A particle in a polyiamond of 32 triangles

▼A ▲B ▼C ▲D ·· ·· ··
·· ▼E ▲F ▼G ▲H ▼I ··
·· ▲J ▼K ▲L ▼M ▲N ▼O
▲P ▼Q ▲R ▼S ▲T ▼U ··
▼V ▲W ▼X ▲Y ▼Z ·· ··
▲a ▼b ▲c ▼d ▲e ▼f ··

These equilateral triangles of side 1 are joined along their common edges. Bound the lowest eigenvalue λ₁ of the continuum −∇² with hard walls. How fast do the bounds converge?

Bounds are rounded outwards (lower ones down, upper ones up), and the tabulated levels μ are rounded down. Gaps and errors come from the printed numbers.

The area is 8√3, so Faber–Krahn gives λ₁ ≥ 1.311. Along the three lattice directions, chord lengths ℓ are at most (5, 5, 3) in L and S; (5, 4, 3) in F, H, K, M, R, T, X and Z; (4, 4, 3) in G, J, N, Q, U, Y and d. Each chord costs at least π²/ℓ², |∇ψ|² is 2/3 of the three squared derivatives' sum, and no triangle, listed or not, has a smaller Σ1/ℓ² than the first, so λ₁ ≥ (2π²/3)(1/25 + 1/25 + 1/9) ≥ 1.257.

Crouzeix–Raviart functions are linear on each triangle and match only at edge midpoints. Their lowest level μ obeys μu = 16u − 4s, where s sums u over the other edges of an edge's two triangles. By Collatz–Wielandt, the largest s/u for any positive u on the 38 inner edges bounds μ from below:

edge | u | s | s/u ≤
AB | 8 | 11 + 16 = 27 | 3.375
BC | 11 | 8 + 16 + 13 = 37 | 3.364
BE | 16 | 8 + 11 + 37 = 56 | 3.500
CD | 13 | 11 + 32 = 43 | 3.308
DG | 32 | 13 + 51 + 50 = 114 | 3.563
EF | 37 | 16 + 51 + 63 = 130 | 3.514
FG | 51 | 32 + 37 + 63 + 50 = 182 | 3.569
FK | 63 | 37 + 51 + 54 + 83 = 225 | 3.572
GH | 50 | 32 + 51 + 32 + 63 = 178 | 3.560
HI | 32 | 50 + 63 = 113 | 3.532
HM | 63 | 50 + 32 + 84 + 59 = 225 | 3.572
JK | 54 | 63 + 47 + 83 = 193 | 3.575
JQ | 47 | 54 + 40 + 73 = 167 | 3.554
KL | 83 | 63 + 54 + 84 + 95 = 296 | 3.567
LM | 84 | 63 + 83 + 95 + 59 = 300 | 3.572
LS | 95 | 83 + 84 + 92 + 79 = 338 | 3.558
MN | 59 | 63 + 84 + 27 + 37 = 211 | 3.577
NO | 27 | 59 + 37 = 96 | 3.556
NU | 37 | 59 + 27 + 46 = 132 | 3.568
PQ | 40 | 47 + 21 + 73 = 141 | 3.525
PV | 21 | 40 + 35 = 75 | 3.572
QR | 73 | 47 + 40 + 92 + 82 = 261 | 3.576
RS | 92 | 95 + 73 + 82 + 79 = 329 | 3.577
RX | 82 | 73 + 92 + 62 + 65 = 292 | 3.561
ST | 79 | 95 + 92 + 46 + 48 = 281 | 3.557
TU | 46 | 37 + 79 + 48 = 164 | 3.566
TZ | 48 | 79 + 46 + 44 = 169 | 3.521
VW | 35 | 21 + 62 + 39 = 122 | 3.486
WX | 62 | 82 + 35 + 39 + 65 = 221 | 3.565
Wb | 39 | 35 + 62 + 18 + 23 = 138 | 3.539
XY | 65 | 82 + 62 + 44 + 44 = 232 | 3.570
YZ | 44 | 48 + 65 + 44 = 157 | 3.569
Yd | 44 | 65 + 44 + 25 + 21 = 155 | 3.523
ab | 18 | 39 + 23 = 62 | 3.445
bc | 23 | 39 + 18 + 25 = 82 | 3.566
cd | 25 | 44 + 23 + 21 = 88 | 3.520
de | 21 | 44 + 25 + 6 = 75 | 3.572
ef | 6 | 21 | 3.500

So μ ≥ 16 − 4×211/59 = 100/59, from MN. Liu's bound 1/λ₁ ≤ 1/μ + (0.1893h)² allows for what such functions miss on triangles of side h. With h = 1 it gives λ₁ ≥ 1.597. From above, take a continuous piecewise linear ψ with these values on the lattice with h = 1/2, where dots lie on the wall:

 ·   ·   ·   ·   ·
   ·   1   2   2   ·
     ·   2   4   4   ·   ·   ·
       ·   4   7   6   3   ·
         ·   9  11   8   ·   ·   ·
       ·   9  14  14   8   3   ·
     ·   9  16  17  13   6   ·
   ·   8  15  18  15   8   ·
 ·   5  12  16  15   9   ·
   ·   7  12  13   8   ·
     ·   6   9   7   ·   ·   ·
   ·   2   4   4   2   0   ·
 ·   ·   ·   ·   ·   ·   ·

With Σψ² = 4063 and Σψψ′ = 10669 over neighbouring pairs, λ₁ ≤ 32(12189 − 10669)/(12189 + 10669) ≤ 2.128. On finer meshes, the same two methods give:

h | edges | μ | lower | upper | gap/upper | time
1/2 | 172 | 1.90634 | 1.8743 | 2.1188 | 12% | 10 ms
1/4 | 728 | 1.95893 | 1.95037 | 2.03176 | 4.0% | 20 ms
1/8 | 2992 | 1.97811 | 1.97592 | 2.00454 | 1.4% | 50 ms
1/16 | 12128 | 1.985332 | 1.98478 | 1.99536 | 0.53% | 0.6 s (also bounding λ₂ to λ₅)

Given λ₂ ≥ 3.46 from the last mesh, Lehmann–Goerisch with 2441 quartic functions narrows this to 1.989990 ≤ λ₁ ≤ 1.990040.

Against λ₁ ≈ 1.99002, halving h divides the lower bound's error by 2.92, 2.81 and 2.69 in turn, and the upper bound's by 3.09, 2.87 and 2.72. The widest corners are 300°, where ψ grows as r^(3/5), so the factor should tend to 2^(6/5) = 2.30 rather than 4.